Four protons in the 0h9/2 shell with a delta force: bounds on the ground state

Four protons occupy one j = 9/2 orbit, a finite basis of 10 states, as in the simplest model of ²¹²Rn on a ²⁰⁸Pb core. In MeV,
H = −2 n₀ − 0.48 n₂ − 0.25 n₄ − 0.15 n₆ − 0.08 n₈,
where n_J counts the pairs of angular momentum J = 0, 2, …, 8. The pair energies are those of an attractive contact force, scaled and rounded. Bound E, the lowest of the 18 levels with any total spin I.

After allowing for any numerical error, bounds are rounded outwards (lower ones down, upper ones up), and the certificate's collected terms down. Gaps and percentages come from the printed numbers.

⟨H⟩ depends only on the mean n_J ≥ 0, so minimizing it under any conditions that every state obeys bounds E from below. There are 4·3/2 = 6 pairs, so E ≥ 6·(−2) = −12. That minimum has n₀ = 6.

The square of the rank-k multipole operator (k = 1, …, 9) can't be negative. Recoupled into pairs, it is G_k = 4 + 2 Σ R_k(J) n_J ≥ 0, with R_k(J) = −10{9/2 9/2 J; 9/2 9/2 k} (a 6j symbol). With v particles unpaired (the seniority), the quasi-spin Casimir gives n₀ = (4 − v)(8 − v)/20. The levels divide into 1 with v = 0, 4 with v = 2 and 13 with v = 4, so n₀ ≤ 8/5.

Of these 10 inequalities the minimum violates six. Each step imposes the violated one that raises the bound most. Only the closest runners-up are named, and bounds come from the unrounded minima.
1. G₉ = 4 − (4862 n₀ + 2652 n₂ + 612 n₄ + 51 n₆ + n₈)/2431 is −8 there. Imposing G₉ ≥ 0 gives E ≥ −4.52156, at n₀ ≈ 1.96 and n₆ ≈ 4.04. In its place, n₀ ≤ 8/5 would give −5.31200, G₁ (which was −8.0) would give −6.72000 and G₃ (which was −8.0) would give −7.01577.
2. Imposing n₀ ≤ 8/5 gives E ≥ −4.16667, at n₀ = 8/5, n₄ = 46/15 and n₆ = 4/3. In its place, G₇ (which was −2.2) would give −4.26619, G₅ (which was −0.90) would give −4.30884 and G₁ (which was −1.1) would give −4.47310.
3. G₁ = 4 − (198 n₀ + 174 n₂ + 118 n₄ + 30 n₆ − 90 n₈)/99 is −88/27 there. Imposing G₁ ≥ 0 gives E ≥ −3.99789, at n₀ = 8/5, n₂ = 24/35, n₆ ≈ 2.45 and n₈ ≈ 1.26. In its place, G₇ (which was −1.5) would give −3.99789.
Now all 10 hold. For a certificate, subtract the conditions with rounded multipliers, collect terms, and give all 6 pairs the lowest coefficient:
H ≥ H − 0.23535 G₉ − 1.293 (8/5 − n₀) − 0.053756 G₁
≥ −3.225224 − 0.128788 n₀ − 0.128775 n₂ − 0.126679 n₄ − 0.128773 n₆ − 0.128773 n₈
≥ −3.225224 − 6·0.128788 ≥ −3.99796. The unrounded certificate, which isn't printed, proves the stronger −3.99789.
Leaving out one group at a time, the linear program falls to −5.31200 without the odd-rank G_k, and can spare seniority or the even-rank G_k.

Trial states in this sector bound E from above. The one of seniority 0, with n_J ≈ 1.60, 0.50, 0.90, 1.30, 1.70, gives E ≤ −3.99599. The best vector in 18 determinants (7 ms), with n_J ≈ 1.60, 0.50, 0.90, 1.30, 1.70, gives E ≤ −3.99600. The best vector's excess of 0.00196 MeV over −3.99796 comes from the certificate's terms (multiplier times value in the unrounded state), led by 0.002109·0.897 for n₄ (97%).

For O of the form a†a†a† (T1) or a†a†a (T2), the three-body terms of O†O + OO† ≥ 0 cancel, which leaves 22 matrix conditions on the n_J, of size ≤ 5. Step 3 violates ten, above all T2 at rank 3/2. That one implies −103 n₀ − 47 n₂ + 255 n₄ + 93 n₆ − 67 n₈ ≥ 0, where step 3 has −54, and this cut alone gives −3.99690. With all 22, a minimum (uncertified) has n_J ≈ 1.60, 0.50, 0.90, 1.30, 1.70.
conditions | E ≥ | gap | time
sum rules | −12.00000 | 300% | <1 ms
linear program | −3.99789 | 0.071% | <1 ms
+ T1 | −3.99730 | 0.049% | 10 ms
+ T2 | −3.99601 | 0.00037% | 30 ms
Gaps to the upper bound are shares of the 2.66800 MeV of binding below −1.32800, the mean energy of all states. So −3.99601 ≤ E ≤ −3.99600 MeV, with the lower bound from the T2 row, whose own certificate isn't printed.

Adding ⟨H⟩ ≤ −3.99 and extremizing each n_J encloses its mean in the true lowest state.
J | linear program | + T1, T2
0 | 1.59 to 1.60 | 1.59 to 1.60
2 | 0.28 to 0.70 | 0.46 to 0.54
4 | 0.00 to 1.93 | 0.75 to 1.05
6 | 0.00 to 2.47 | 1.11 to 1.50
8 | 1.25 to 2.20 | 1.62 to 1.77
An average state has n₀ = 2/15, so the lowest one has at least 11.9 times as many J = 0 pairs.